Anisotropic chiral two-photon Rabi model: sixth level of a sector

A doublet (σz = ±1, σ₊ = σ₋† = |↑⟩⟨↓|) couples to untruncated oscillators a and b. In units of a's quantum,
H = a†a + 0.75b†b + 0.1σz + 0.6(a²σ₊ + a†²σ₋) + 0.25(b†²σ₊ + b²σ₋).
Enclose the sixth-lowest eigenvalue E among the states that H connects to |0,1,↓⟩ (no quanta in a, one in b).

Bounds are rounded outwards (lower ones down, upper ones up). Gaps come from the printed numbers.

a²σ₊ annihilates |0,1,↓⟩, and b†²σ₊ and a†²σ₋ alternately generate |0,1,↓⟩, |0,3,↑⟩, |2,3,↓⟩, |2,5,↑⟩, |4,5,↓⟩, …. In this chain d(n) = ⟨n|H|n⟩ and β(n) = ⟨n−1|H|n⟩², counting sites from 0.
|2j,2j+1,↓⟩: d(2j) = 2j + 0.75(2j+1) − 0.1 = 3.5j + 0.65, β(2j) = 0.36(2j)(2j−1).
|2j,2j+3,↑⟩: d(2j+1) = 2j + 0.75(2j+3) + 0.1 = 3.5j + 2.35, β(2j+1) = 0.0625(2j+3)(2j+2).
Thus d = 0.65, 2.35, 4.15, 5.85, 7.65, 9.35, 11.15, 12.85, … and β = 0, 0.375, 0.72, 1.25, 4.32, 2.625, 10.8, 4.5, ….

For any weight q > 0, a link can lower the energy by at most qψ(n)² + (β/q)ψ(n−1)², by a completed square. So H ≥ diag R, with R(n) = d(n) − q(n) − β(n+1)/q(n+1) and q(0) = 0. For the tail, q(2j) = 0.64(2j) and q(2j+1) = 0.25(2j+3) give
R(2j) = 3.5j + 0.65 − 0.64(2j) − 0.25(2j+2) = 1.72j + 0.15,
R(2j+1) = 3.5j + 2.35 − 0.25(2j+3) − 0.5625(2j+1) = 1.875j + 1.0375.
Beyond site 15, R(n) ≥ R(16) = 13.91 ≥ x = 8.3, so there the pivots of H − x, eliminated inwards by p(n) = d(n) − x − β(n+1)/p(n+1), are at least q(n). From q(16) = 10.24, rounding down:
p(15): 18.55 − 86.4/10.24 → 10.112
p(14): 16.85 − 17/10.112 → 15.168
p(13): 15.05 − 65.52/15.168 → 10.73
p(12): 13.35 − 13.125/10.73 → 12.126
p(11): 11.55 − 47.52/12.126 → 7.631
p(10): 9.85 − 9.75/7.631 → 8.572
p(9): 8.05 − 32.4/8.572 → 4.27
p(8): 6.35 − 6.875/4.27 → 4.739
p(7): 4.55 − 20.16/4.739 → 0.295
p(6): 2.85 − 4.5/0.295 → −12.405
p(5): 1.05 + 10.8/12.405 → 1.92
p(4): −0.65 − 2.625/1.92 → −2.018
p(3): −2.45 + 4.32/2.018 → −0.31
p(2): −4.15 + 1.25/0.31 → −0.118
p(1): −5.95 + 0.72/0.118 → 0.151
p(0): −7.65 − 0.375/0.151 → −10.134
With five negative pivots, Sylvester's law of inertia allows at most five levels below x, so E ≥ 8.3.

Cutting the chain after site 15 can only raise each level (Ritz). At x = 8.302, rounding up:
p(15): 18.548 → 18.548
p(14): 16.848 − 17/18.548 → 15.932
p(13): 15.048 − 65.52/15.932 → 10.936
p(12): 13.348 − 13.125/10.936 → 12.148
p(11): 11.548 − 47.52/12.148 → 7.637
p(10): 9.848 − 9.75/7.637 → 8.572
p(9): 8.048 − 32.4/8.572 → 4.269
p(8): 6.348 − 6.875/4.269 → 4.738
p(7): 4.548 − 20.16/4.738 → 0.294
p(6): 2.848 − 4.5/0.294 → −12.458
p(5): 1.048 + 10.8/12.458 → 1.915
p(4): −0.652 − 2.625/1.915 → −2.022
p(3): −2.452 + 4.32/2.022 → −0.315
p(2): −4.152 + 1.25/0.315 → −0.183
p(1): −5.952 + 0.72/0.183 → −2.017
p(0): −7.652 + 0.375/2.017 → −7.466
Six are negative, so E < 8.302.

Likewise, with more digits and enough sites to converge, for levels 1 to 7:
level | uncoupled | lower | upper
1 | 0.65 | 0.4308 | 0.4309
2 | 2.35 | 2.1425 | 2.1426
3 | 4.15 | 3.5782 | 3.5783
4 | 5.85 | 5.0249 | 5.0250
5 | 7.65 | 6.3740 | 6.3741
6 | 9.35 | 8.3008 | 8.3009
7 | 11.15 | 9.4858 | 9.4859
Levels 6 and 7 stay at least 1.18 apart.

Levels 5 to 7 have the mean spacing D ≈ 1.56. Each row is a separate certificate, whose pivots keep more digits than the worked ones.
last site kept | lower (pivots) | upper (chain cut there) | gap/D | time
5 | 5.31 (tail) | 10.64 | 3.4 | 3 ms
7 | 7.03 (tail) | 9.22 | 1.4 | 3 ms
9 | 8.12 | 8.51 | 0.25 | 3 ms
12 | 8.293 | 8.304 | 0.0071 | 3 ms
16 | 8.3008295 | 8.3008372 | 4.9e-6 | 4 ms
19 | 8.300835493 | 8.300835510 | 1.1e-8 | 4 ms
(tail): set by the least R further out.

The uncertified eigenvector's largest weights are 29% on |6,9,↑⟩, 26% on |8,9,↓⟩ and 11% on |4,5,↓⟩, with ⟨a†a⟩ ≈ 6.09, ⟨b†b⟩ ≈ 8.24 and ⟨σz⟩ ≈ 0.148.